Three-index conditions on a few orbitals: cyclic C₃⁻, (7e, 6o)

The model geometry is C2v, with these bond lengths in Å: C1–C2, C2–C3 1.36; C1–C3 1.52. H is the Coulomb Hamiltonian of 7 electrons in the 6 natural orbitals of a ²A₁ CASSCF/cc-pVTZ solution, with 6 inner orbitals (4 a₁, 2 b₂) kept full. This finite model is defined by its integrals in double precision, and its lower bounds say nothing about the continuum.

Orbitals (C2v labels; main atomic weights):
1 (b₂): mixed; C1/C3 2s 58%, C2 2p 23%
2 (a₁): mixed; C1/C3 2p 39%, C2 2s 37%
3 (b₁): π(C–C); C1/C3 2p 60%, C2 2p 39%
4 (a₁): σ(C1–C3); C1/C3 2p 54%, C2 2p 34%
5 (b₁): π*(C1–C2, C2–C3); C2 2p 60%, C1/C3 2p 36%
6 (a₂): π*(C1–C3); C1/C3 2p 96%

The determinant Φ with occupations |222100⟩ and unpaired spins up lies at −113.4140 hartree. E is H's lowest doublet eigenvalue, in millihartree (mEh) from there, and −E will be called the correlation energy. On which orbitals must T1 and T2′ be imposed to mend the DQG lower bound?

Energy bounds are rounded outwards (lower ones down, upper ones up). The gaps and percentages that follow come from the printed numbers.

⟨H⟩ is linear in the one- and two-electron density matrices (the moments), so its minimum under conditions that every state obeys is a lower bound, here certified in interval arithmetic. The minimizing moments are called the optimum. With annihilators a, occupations n = a†a and their total N, ⟨B†B⟩ ≥ 0 for any linear combination B of monomials aa (D), a†a† (Q) or a†a (G). For aaa (T1) or a†aa (T2), the three-electron terms cancel in ⟨B†B + BB†⟩ ≥ 0. T2′ is ⟨B†B + CC†⟩ ≥ 0, where C is of type a†aa and B adds single annihilators to it. With S_z = S = 1/2, the sum rules are ⟨X(N↑ − 4)⟩ = ⟨X(N↓ − 3)⟩ = ⟨XS₊⟩ = 0 for X = 1 or a†a.

Full CI (54 ²A₁ functions) gives a state Ψ with the leading weights |222100⟩ 0.946, |211210⟩ 0.019, |220102⟩ 0.012, |220120⟩ 0.0067, |121201⟩ 0.0058, |202120⟩ 0.0034 and occupations 1.987, 1.970, 1.936, 1.023, 0.046, 0.037. Ψ proves E ≤ −48.6524 and is numerically exact, so a lower bound's gap to that is its own slack. DQG gives E ≥ −57.85 in 0.08 s, a gap of 9.1976 mEh, or 19% of the correlation energy.

Restricted to k orbitals, T1 and T2′ are matrices with one row for each operator, or C(2k,3) + 2k C(2k,2) + 2k rows. The DQG optimum, with (uncertified) occupations 1.978, 1.958, 1.934, 1.017, 0.058, 0.055, violates them by over 10⁻⁵ on 5 of the 15 pairs, 17 of the 20 triples and 15 of the 15 quadruples of orbitals. An eigenvalue is the least value of a condition's mean square over B with coefficients of norm 1. Each line below adds the conditions on one of the most violated sets to DQG, or on all sets of a size at once, as separate matrices.
orbitals | rows | lowest eigenvalue | E ≥ | DQG gap closed
{3,5} | 32 | −0.0028 | −57.77 | 0.9%
{1,4} | 32 | −0.0028 | −57.78 | 0.8%
{3,5,6} | 116 | −0.012 | −56.91 | 10%
{2,3,6} | 116 | −0.0059 | −57.58 | 2.9%
{2,5,6} | 116 | −0.0058 | −57.71 | 1.5%
{2,3,4,5} | 288 | −0.016 | −53.86 | 43%
{2,3,4,6} | 288 | −0.012 | −56.74 | 12%
{1,3,5,6} | 288 | −0.012 | −55.59 | 25%
{2,3,5,6} | 288 | −0.012 | −55.88 | 21%
all pairs | 480 | – | −57.71 | 1.5%
all triples | 2320 | – | −56.06 | 19%
all quadruples | 4320 | – | −51.80 | 66%

Now grow the best of those quadruples, 2 [mixed], 3 [π(C–C)], 4 [σ(C1–C3)] and 5 [π*(C1–C2, C2–C3)], by adding each time the orbital that exposes the lowest eigenvalue. The DQG optimum violates T1 on the set. For B = a₅↓a₄↓a₂↓ (braces are anticommutators), {B†, B} = n₂↓n₄↓n₅↓ + (1−n₂↓)(1−n₄↓)(1−n₅↓) = 1 − n₂↓ − n₄↓ − n₅↓ + n₂↓n₄↓ + n₂↓n₅↓ + n₄↓n₅↓ has the rounded mean 0.000 in Ψ, but −0.003 in that optimum.
The DQG optimum violates T2′ on the set. Take B₁ = a†₅↓a₃↑a₂↓ and B₂ = a†₃↓a₄↓a₃↑.
rounded mean of | Ψ | DQG
{B₁†, B₁} = n₂↓n₃↑(1−n₅↓) + (1−n₂↓)(1−n₃↑)n₅↓ = n₅↓ + n₂↓n₃↑ − n₂↓n₅↓ − n₃↑n₅↓ | 0.953 | 0.961
{B₂†, B₂} = n₃↑(1−n₃↓)n₄↓ + (1−n₃↑)n₃↓(1−n₄↓) | 0.010 | 0.000
{B₁†, B₂} = [n₃↑ + (1−n₃↑)]a†₂↓a†₃↓a₅↓a₄↓ = a†₂↓a†₃↓a₅↓a₄↓ | −0.074 | −0.074
In the last column B₂ has a mean square of about zero, which by Cauchy–Schwarz leaves no room for such a cross term. For B = B₁ + 8B₂, ⟨B†B + BB†⟩ = 0.961 + 64×0.000 − 16×0.074 = −0.223, against 0.409 in Ψ. With 288 rows on {2,3,4,5} (0.2 s), E ≥ −53.86: 43% of the DQG gap is closed.

Adding orbital 1 or 6 would expose an eigenvalue of −0.0069 or −0.0097, so 6 [π*(C1–C3)] is next. The previous optimum violates T1 on the enlarged set. Take B₁ = a₆↓a₅↓a₄↓ and B₂ = a₆↓a₃↓a₂↓.
rounded mean of | Ψ | optimum
{B₁†, B₁} = n₄↓n₅↓n₆↓ + (1−n₄↓)(1−n₅↓)(1−n₆↓) = 1 − n₄↓ − n₅↓ − n₆↓ + n₄↓n₅↓ + n₄↓n₆↓ + n₅↓n₆↓ | 0.946 | 0.953
{B₂†, B₂} = n₂↓n₃↓n₆↓ + (1−n₂↓)(1−n₃↓)(1−n₆↓) | 0.009 | 0.000
{B₁†, B₂} = [n₆↓ + (1−n₆↓)]a†₄↓a†₅↓a₃↓a₂↓ = a†₄↓a†₅↓a₃↓a₂↓ | −0.074 | −0.071
In the last column B₂ has a mean square of about zero, which by Cauchy–Schwarz leaves no room for such a cross term. For B = B₁ + 9B₂, ⟨B†B + BB†⟩ = 0.953 + 81×0.000 − 18×0.071 = −0.325, against 0.343 in Ψ.
The previous optimum violates T2′ on the enlarged set. For B = a†₆↑a₆↓a₂↓, {B†, B} = n₂↓(1−n₆↑)n₆↓ + (1−n₂↓)n₆↑(1−n₆↓) = n₆↑ − n₂↓n₆↑ + n₂↓n₆↓ − n₆↑n₆↓ has the mean 0.003 in Ψ, but −0.004 in that optimum. With 580 rows on {2,3,4,5,6} (0.3 s), E ≥ −51.30: 71% of the DQG gap is closed.

Orbital 1 [mixed] comes last. The previous optimum violates T1 on the enlarged set. Take B₁ = a₆↓a₆↑a₄↓ and B₂ = a₆↓a₃↑a₁↓.
rounded mean of | Ψ | optimum
{B₁†, B₁} = n₄↓n₆↑n₆↓ + (1−n₄↓)(1−n₆↑)(1−n₆↓) = 1 − n₄↓ − n₆↑ − n₆↓ + n₄↓n₆↑ + n₄↓n₆↓ + n₆↑n₆↓ | 0.9586 | 0.9596
{B₂†, B₂} = n₁↓n₃↑n₆↓ + (1−n₁↓)(1−n₃↑)(1−n₆↓) | 0.0038 | 0.0026
{B₁†, B₂} = [n₆↓ + (1−n₆↓)]a†₄↓a†₆↑a₃↑a₁↓ = a†₄↓a†₆↑a₃↑a₁↓ | −0.0578 | −0.0638
In the last column the cross term's size exceeds the Cauchy–Schwarz limit √(0.9596×0.0026) = 0.0499. For B = B₁ + 11B₂, ⟨B†B + BB†⟩ = 0.9596 + 121×0.0026 − 22×0.0638 = −0.1294, against 0.1468 in Ψ.
The previous optimum violates T2′ on the enlarged set. Take B₁ = a†₃↑a₆↓a₄↓ and B₂ = a†₆↑a₆↓a₁↓.
rounded mean of | Ψ | optimum
{B₁†, B₁} = (1−n₃↑)n₄↓n₆↓ + n₃↑(1−n₄↓)(1−n₆↓) = n₃↑ − n₃↑n₄↓ − n₃↑n₆↓ + n₄↓n₆↓ | 0.9523 | 0.9535
{B₂†, B₂} = n₁↓(1−n₆↑)n₆↓ + (1−n₁↓)n₆↑(1−n₆↓) | 0.0037 | 0.0030
{B₁†, B₂} = −[n₆↓ + (1−n₆↓)]a†₄↓a†₆↑a₃↑a₁↓ = −a†₄↓a†₆↑a₃↑a₁↓ | 0.0578 | 0.0638
In the last column the cross term's size exceeds the Cauchy–Schwarz limit √(0.9535×0.0030) = 0.0535. For B = B₁ − 12B₂, ⟨B†B + BB†⟩ = 0.9535 + 144×0.0030 − 24×0.0638 = −0.1457, against 0.0979 in Ψ. With 1,024 rows on {1,2,3,4,5,6} (0.7 s), E ≥ −48.7325: 99.1% of the DQG gap is closed, and 0.0801 mEh (0.16% of the correlation energy) is left.

Leaving one orbital out loses part of the full gain, from DQG to T1 and T2′ on all orbitals:
orbital | occupation in Ψ | E ≥ | share of the full gain lost
1 [mixed] | 1.987 | −51.30 | 28%
2 [mixed] | 1.970 | −52.49 | 41%
3 [π(C–C)] | 1.936 | −53.86 | 56%
4 [σ(C1–C3)] | 1.023 | −53.31 | 50%
5 [π*(C1–C2, C2–C3)] | 0.046 | −54.52 | 63%
6 [π*(C1–C3)] | 0.037 | −53.05 | 47%

So 5 of the 6 orbitals, with 57% of the rows, bring 72% of what all 6 gain.